The occupation of π₄ in 1,2,5-thiadiazole from energy bounds alone

1,2,5-Thiadiazole, C₂H₂N₂S, is the planar ring S–N–CH–CH–N, numbered 1 to 5 in that order. The ring atoms lie on a circle in the yz plane, with z pointing from its centre to S1 and numbers increasing from +z towards +y, and outside bonds are radial. Its bonds, and their symmetric copies, are S1–N2 = 1.66, N2–C3 = 1.31, C3–C4 = 1.44 and C–H = 1.09 Å. Ĥ is the Coulomb Hamiltonian of 6 π electrons (38 more are frozen) in 5 orbitals: π₁² π₂² π₃² of Hartree–Fock (RHF) in cc-pVDZ, and the 2 virtual π combinations closest to the STO-3G space. Its rounded integrals define a finite-basis problem, not the continuum one. Energies are in mEh, with totals counted from E(RHF) = −583.302 Eh. The Fock levels are π₁ −596 (26% on S1), π₂ −428 (38% each on N2 and N5), π₃ −369 (59% on S1), π₄ 160 (29% each on N2 and N5) and π₅ 312 (38% each on C3 and C4). Percentages are uncertified weights of orbitals on atoms and, below, of vectors in excitations i → a of the RHF determinant (only the largest are listed).

ψ is the lowest of 28 ¹A₁ states (in C₂v), and A is the occupation of π₄, the number of electrons in that orbital. Operators are projected on these states. Enclose ⟨A⟩ in ψ from the concavity of the lowest energy of Ĥ + λA, using a sharp floor under the second level and these trial states, found anew at each λ in fixed orbitals: Ritz vectors in the Hartree–Fock determinant's Krylov spaces. Bounds are rounded outwards. Widths are taken from the printed bounds; other table entries, intermediate steps and diagnostics use unrounded values.

As exceptions, the worked example's bounds on ⟨A⟩, its δ, each λ* and ratios quoted in the text come from the printed numbers. The Ritz bound U is rounded up, and Temple's L down.

The RHF value is 0. A's spectrum lies between A₋ = 0 and A₊ = 2. With ψ as a trial state, the lowest ¹A₁ level of Ĥ + λA obeys E₀(λ) ≤ E₀(0) + λ⟨A⟩. So ⟨A⟩ is enclosed by a Ritz bound U ≥ E₀(0) and Temple's L = E − σ²/(β − E) ≤ E₀(±λ), where E and σ are a trial state's mean energy and spread. β is the second level (at λ = 0, 67% π₃ → π₄) rounded down, and is proved by an untimed Cholesky factorization after lifting the lowest state. λ is in mEh.

Krylov 4 (4 functions) has U = −55.765. At λ = 50, L = −51.6680 − 11.256²/(273 + 51.6680) ≈ −52.059, so ⟨A⟩ ≥ (−52.059 + 55.765)/50 ≈ 0.074. At λ = −50, L = −60.8749 − 17.604²/(177 + 60.8749) ≈ −62.178, so ⟨A⟩ ≤ (−55.765 + 62.178)/50 ≈ 0.129.
λ | E | σ | β | L | ⟨A⟩
−200 | −88.338 | 46.3 | 12 | −109.696 | ≤ 0.270
−100 | −67.438 | 23.5 | 125 | −70.319 | ≤ 0.146
−50 | −60.875 | 17.6 | 177 | −62.178 | ≤ 0.129
−20 | −57.668 | 15.1 | 207 | −58.527 | ≤ 0.139
−10 | −56.695 | 14.4 | 217 | −57.450 | ≤ 0.169
0 | −55.766 | 13.7 | 227 | −56.432 | –
10 | −54.876 | 13.1 | 236 | −55.469 | ≥ 0.029
20 | −54.024 | 12.6 | 246 | −54.553 | ≥ 0.060
50 | −51.668 | 11.3 | 273 | −52.059 | ≥ 0.074
100 | −48.301 | 9.77 | 314 | −48.565 | ≥ 0.072
200 | −43.076 | 8.65 | 376 | −43.255 | ≥ 0.062

Summed over excited states, the uncertified curvature −E₀″(0) is χ = 2×0.124²/390 (29% π₁ → π₄) + 2×0.216²/623 (38% π₃² → π₄²) + 2×0.144²/681 (27% π₁ → π₄) + 2×0.157²/881 (43% π₂ π₃ → π₄ π₅) + … ≈ 0.000438. If the uncertainty δ = U − L(0) = 0.667 and χ stayed constant, ±λ would give a width of 2δ/λ + χλ, which is least, 0.048, at λ* = √(1.334/0.000438) ≈ 55. Of the actual 0.055, rounding aside, about 43% comes from the errors of L, 41% from curvature and the rest from the error of U. Upper bounds E cannot replace L: doing so at λ = ±5 would claim [0.0899, 0.0919], and miss the true 0.0933.

For each trial space, trying round λ in a range set by λ*, the excitation gap and A's spread, and with the width in units of 0.0933, the distance from RHF's 0 to the uncertified true 0.0933:
trial | dimension | ms each | δ | λ* | best λ tried | lower | upper | width
RHF | 1 | <0.1 | 190 | 930 | 1000, −100 | A₋ | A₊ | 21
Krylov 2 | 2 | 0.2 | 19 | 290 | 500, −100 | 0.02 | 0.53 | 5.5
Krylov 4 | 4 | 0.3 | 0.67 | 55 | ±50 | 0.074 | 0.129 | 0.59
Krylov 6 | 6 | 0.3 | 0.035 | 13 | ±10 | 0.088 | 0.100 | 0.13
Krylov 8 | 8 | 0.4 | 0.00099 | 2.1 | ±2 | 0.0923 | 0.0943 | 0.021

From Krylov 4 to Krylov 8, δ shrinks 680-fold and the width 28-fold. The largest changes of occupation from RHF are π₁ −0.031, π₂ −0.086, π₃ −0.029, π₄ +0.093 and π₅ +0.053 (uncertified).